A ladder of bounds on the lowest ¹Σ⁺, ³Σ⁺ and ³Π levels of Li₂He₂⁸⁺ (line with spacings R, 2R and R, R = 1 bohr)

Two electrons move in the continuum around fixed nuclei: Li(1), Li(2), He(1) and He(2) lie on a line in that order, with spacings R, 2R and R, where R = 1. In atomic units Ĥ = h₁ + h₂ + 1/r₁₂, with h = −∇²/2 − 3/r_Li(1) − 3/r_Li(2) − 2/r_He(1) − 2/r_He(2). Energies omit the nuclear repulsion, 4/1 + 9/1 + 6/2 + 2·6/3 + 6/4 = 21.5. The point group is C∞v, of whose rotations about the z axis only multiples of 45° are used to sort the states. In each of the sectors ¹Σ⁺ (totally symmetric), ³Σ⁺ and ³Π (transforming like x), the levels are E₀ ≤ E₁ ≤ …, with each multiplet counted once. Enclose E₀.

Bounds are rounded outwards (lower ones and ρ down, upper ones up). Percentage gaps come from the printed numbers.

The simplest bound unites the centres. With the hydrogen-like g_A = −∇²/2 − 10/r_A, h = (3/10)g_Li(1) + (3/10)g_Li(2) + (1/5)g_He(1) + (1/5)g_He(2), so dropping the repulsion and filling each g's shells gives at least −100 for singlets (1s²) and −62.5 for triplets (1s 2s). The states of h below −2.73 are counted by the eigenvalues above 1 of its Birman–Schwinger kernel. Expanding that in 1540 Sturmians, with a bound on the rest, shows that eigenvalue number 19 is at most 0.983, so there are only 18: 8×σ + 4×π + δ. Gaussian orbitals |i⟩ approximate those, and 3×σ + π more allow for correlation. Bounds on their residuals prove h ≥ Σ eᵢ|i⟩⟨i| − 2.73(1 − P), where P projects on all 23. These are the main ones used below, with their radius about the centre of charge, their mean inverse distance from each kind of centre (which shows where they sit) and their e:

orbital | √⟨r²⟩ | ⟨1/r_Li(1)⟩ | ⟨1/r_Li(2)⟩ | ⟨1/r_He(1)⟩ | ⟨1/r_He(2)⟩ | e
1σ | 1.25 | 1.81 | 2.35 | 0.43 | 0.30 | −9.634
2σ | 1.49 | 2.36 | 1.86 | 0.42 | 0.29 | −7.745
3σ | 1.72 | 0.33 | 0.48 | 1.97 | 1.36 | −6.606
4σ | 1.86 | 0.40 | 0.64 | 1.02 | 1.42 | −5.005
1π | 1.5 | 0.90 | 1.04 | 0.43 | 0.31 | −4.875
2π | 1.9 | 0.48 | 0.55 | 0.76 | 0.58 | −3.892
3π | 2.2 | 0.60 | 0.61 | 0.57 | 0.52 | −3.279

¹Σ⁺ has 11·12/2 (σ⊗σ) + 5·6/2 (π⊗π) + 1·2/2 (δ⊗δ) = 82 configurations. ³Σ⁺ has 11·10/2 (σ⊗σ) + 5·4/2 (π⊗π) = 65 configurations. ³Π has 11·5 (σ⊗π) + 5·1 (π⊗δ) = 60 configurations. Without repulsion a configuration has its bare energy, the sum of its e. A state with an electron outside P is only known to lie above −9.634 − 2.73 = −12.364, a ceiling on every bound from these orbitals. Bazley's projection restores part of the repulsion: by Cauchy–Schwarz, 1/r₁₂ is at least the operator that is (Q r₁₂ Q)⁻¹ on a set Q of configurations and 0 elsewhere, so that replacement lowers every level.

Alone in Q, a configuration is lifted by 1/⟨r₁₂⟩, which is less than its true ⟨1/r₁₂⟩, while the others stay at their bare energies. The lowest few are:

sector | configuration | bare | ⟨r₁₂⟩ | bare + 1/⟨r₁₂⟩ | ⟨1/r₁₂⟩
¹Σ⁺ | (1σ)² | −9.634 − 9.634 = −19.268 | 0.8245 | −18.06 | 1.62
¹Σ⁺ | 1σ 2σ | −9.634 − 7.745 = −17.379 | 0.7090 | −15.97 | 1.94
¹Σ⁺ | 1σ 3σ | −9.634 − 6.606 = −16.240 | 2.701 | −15.87 | 0.412
¹Σ⁺ | (2σ)² | −7.745 − 7.745 = −15.490 | 0.9990 | −14.49 | 1.49
³Σ⁺ | 1σ 2σ | −9.634 − 7.745 = −17.379 | 1.175 | −16.53 | 0.961
³Σ⁺ | 1σ 3σ | −9.634 − 6.606 = −16.240 | 2.703 | −15.87 | 0.402
³Σ⁺ | 1σ 4σ | −9.634 − 5.005 = −14.639 | 2.582 | −14.25 | 0.485
³Σ⁺ | 2σ 3σ | −7.745 − 6.606 = −14.351 | 2.895 | −14.01 | 0.383
³Π | 1σ 1π | −9.634 − 4.875 = −14.509 | 1.335 | −13.76 | 0.881
³Π | 1σ 2π | −9.634 − 3.892 = −13.526 | 2.367 | −13.10 | 0.505
³Π | 1σ 3π | −9.634 − 3.279 = −12.913 | 2.268 | −12.47 | 0.578
³Π | 2σ 1π | −7.745 − 4.875 = −12.620 | 1.381 | −11.90 | 0.858

With Q made of all configurations of the lowest orbitals (26 s in all), each sector's first two levels are bounded as follows:

orbitals | size of Q in ¹Σ⁺ | E₀ ≥ | E₁ ≥ | size of Q in ³Σ⁺ | E₀ ≥ | E₁ ≥ | size of Q in ³Π | E₀ ≥ | E₁ ≥
1 | 1 | −18.056 | −17.379 | 0 | −17.379 | −16.240 | 0 | −14.509 | −13.526
2 | 3 | −17.994 | −16.240 | 1 | −16.528 | −16.240 | 0 | −14.509 | −13.526
3 | 6 | −17.993 | −15.976 | 3 | −16.527 | −15.861 | 0 | −14.509 | −13.526
4 | 10 | −17.985 | −15.975 | 6 | −16.522 | −15.849 | 0 | −14.509 | −13.526
7 | 16 | −17.953 | −15.970 | 10 | −16.512 | −15.849 | 5 | −13.751 | −13.526
11 | 31 | −17.945 | −15.942 | 22 | −16.496 | −15.848 | 14 | −13.744 | −13.087
18 | 47 | −17.937 | −15.934 | 34 | −16.494 | −15.847 | 36 | −13.719 | −13.076
20 | 66 | −17.923 | −15.913 | 51 | −16.491 | −15.847 | 44 | −13.718 | −13.075
23 | 82 | −17.885 | −15.909 | 65 | −16.473 | −15.847 | 60 | −13.698 | −13.070

For a normalized ψ of K symmetrized correlated Gaussians, λ = ⟨Ĥ⟩ is an upper bound and r = (Ĥ − λ)ψ is the residual. If λ < ρ ≤ E₁, then (Ĥ − E₀)(Ĥ − ρ) ≥ 0, which gives Temple's E₀ ≥ λ − ‖r‖²/(ρ − λ). Even with half its kinetic energy, h is certified to stay above −17. So with T the electrons' kinetic energy and any s > 0, Ĥ + c ≥ (T + s)/2 for c = 34 + s/2. Dividing the product by Ĥ + c discounts the residual's short wavelengths, and gives the weighted bound E₀ ≥ λ − μ(ρ + c)/(ρ − λ) for a certified μ ≥ 2⟨r|(T + s)⁻¹|r⟩. Both norms are rounded up far enough to cover the rounding of λ.

¹Σ⁺ has ρ = −15.909, s = 10 and c = 39:

K | λ | ‖r‖² | μ | Temple's bound | weighted bound | seconds
4 | −17.485 | 39.1 | 0.434 | −42.3 | −23.844 | 0.07
8 | −17.683 | 28.3 | 0.157 | −33.7 | −19.727 | 0.2
16 | −17.746 | 15.5 | 0.0375 | −26.19 | −18.218 | 0.4
32 | −17.7622 | 8.05 | 0.00604 | −22.11 | −17.8375 | 0.9
64 | −17.76457 | 3.05 | 0.000789 | −19.41 | −17.77439 | 2.9
128 | −17.764874 | 1.27 | 7.35×10⁻⁵ | −18.450 | −17.765789 | 8.3
256 | −17.7649001 | 0.536 | 7.99×10⁻⁶ | −18.054 | −17.7649996 | 28

In the last row ρ − λ = 1.8559001, so the weighted bound subtracts 7.99×10⁻⁶·23.091/1.8559001 ≤ 0.0000995.

³Σ⁺ has ρ = −15.847, s = 10 and c = 39:

K | λ | ‖r‖² | μ | Temple's bound | weighted bound | seconds
4 | −16.201 | 42.7 | 0.350 | −136.9 | −39.093 | 0.06
8 | −16.348 | 30.0 | 0.115 | −76.3 | −21.663 | 0.2
16 | −16.402 | 17.1 | 0.0264 | −47.3 | −17.504 | 0.3
32 | −16.415 | 9.22 | 0.00727 | −32.7 | −16.712 | 0.7
64 | −16.4188 | 5.04 | 0.00145 | −25.24 | −16.4776 | 1.8
128 | −16.41941 | 1.93 | 0.000136 | −19.80 | −16.42492 | 6.6
256 | −16.419463 | 0.621 | 1.35×10⁻⁵ | −17.51 | −16.420010 | 26

In the last row ρ − λ = 0.572463, so the weighted bound subtracts 1.35×10⁻⁵·23.153/0.572463 ≤ 0.000547.

³Π has ρ = −13.07, s = 10 and c = 39 (its Gaussians also reach ³Φ, which Bazley's bound puts above −12.364):

K | λ | ‖r‖² | μ | Temple's bound | weighted bound | seconds
4 | −13.461 | 21.3 | 0.240 | −68.0 | −29.378 | 0.09
8 | −13.580 | 13.2 | 0.0754 | −39.5 | −17.414 | 0.2
16 | −13.636 | 10.3 | 0.0352 | −31.9 | −15.249 | 0.5
32 | −13.654 | 5.57 | 0.00824 | −23.20 | −14.020 | 1.3
64 | −13.6590 | 3.13 | 0.00152 | −18.98 | −13.7260 | 3.6
128 | −13.6595 | 1.25 | 0.000336 | −15.78 | −13.6743 | 14
256 | −13.65969 | 0.669 | 9.94×10⁻⁵ | −14.80 | −13.66407 | 45

In the last row ρ − λ = 0.58969, so the weighted bound subtracts 9.94×10⁻⁵·25.93/0.58969 ≤ 0.00438.

Here are the lower bounds together. In brackets is each one's gap to the best upper bound, relative to the ionization energy (the ion's ground energy, from a separate trial function, less this level's upper bound: −9.627 + 17.764 = 8.137 for ¹Σ⁺, −9.627 + 16.419 = 6.792 for ³Σ⁺, −9.627 + 13.659 = 4.032 for ³Π).

method | ¹Σ⁺ | ³Σ⁺ | ³Π
united centres | −100 (1011%) | −62.5 (678%) | −62.5 (1211%)
bare | −19.268 (18%) | −17.379 (14%) | −14.509 (21%)
Bazley, one configuration | −18.056 (3.6%) | −16.528 (1.6%) | −13.761 (2.5%)
Bazley, 23 orbitals | −17.885 (1.5%) | −16.473 (0.79%) | −13.698 (0.95%)
Temple | −18.054 (3.6%) | −17.51 (16%) | −14.80 (28%)
weighted | −17.7649996 (0.0012%) | −16.420010 (0.0081%) | −13.66407 (0.11%)
E₀ ∈ | [−17.7649996, −17.7649001] | [−16.420010, −16.419463] | [−13.66407, −13.65969]

³Σ⁺ − ¹Σ⁺ is in [1.3448901, 1.3455366], and the first row whose bound on ³Σ⁺ proves that order is "bare". ³Π − ¹Σ⁺ is in [4.1008301, 4.1053096], and the first row whose bound on ³Π proves that order is "bare". Adding 21.5 for the centres puts ¹Σ⁺ above 3.735, at least 12.735 above separated ground-state Li²⁺ + Li²⁺ + He²⁺ + He²⁺ (−9/2 − 9/2 = −9). Adding 21.5 for the centres puts ³Σ⁺ above 5.079, at least 14.079 above separated ground-state Li²⁺ + Li²⁺ + He²⁺ + He²⁺. The lowest triplet is ³Σ⁺, as the same methods give ³Π ≥ −13.66407 and at least −12.364 in every other sector. The last trial functions have these means, which are not bounds (Σ runs over the electrons, and equivalent centres are averaged):

state | kinetic energy | r₁₂ | 1/r₁₂ | Σ1/r_Li(1) | Σ1/r_Li(2) | Σ1/r_He(1) | Σ1/r_He(2)
¹Σ⁺ | 8.076 | 0.939 | 1.369 | 3.726 | 4.379 | 0.853 | 0.594
³Σ⁺ | 10.252 | 1.23 | 0.920 | 4.095 | 4.122 | 0.870 | 0.600
³Π | 6.194 | 1.50 | 0.789 | 2.651 | 3.226 | 0.885 | 0.621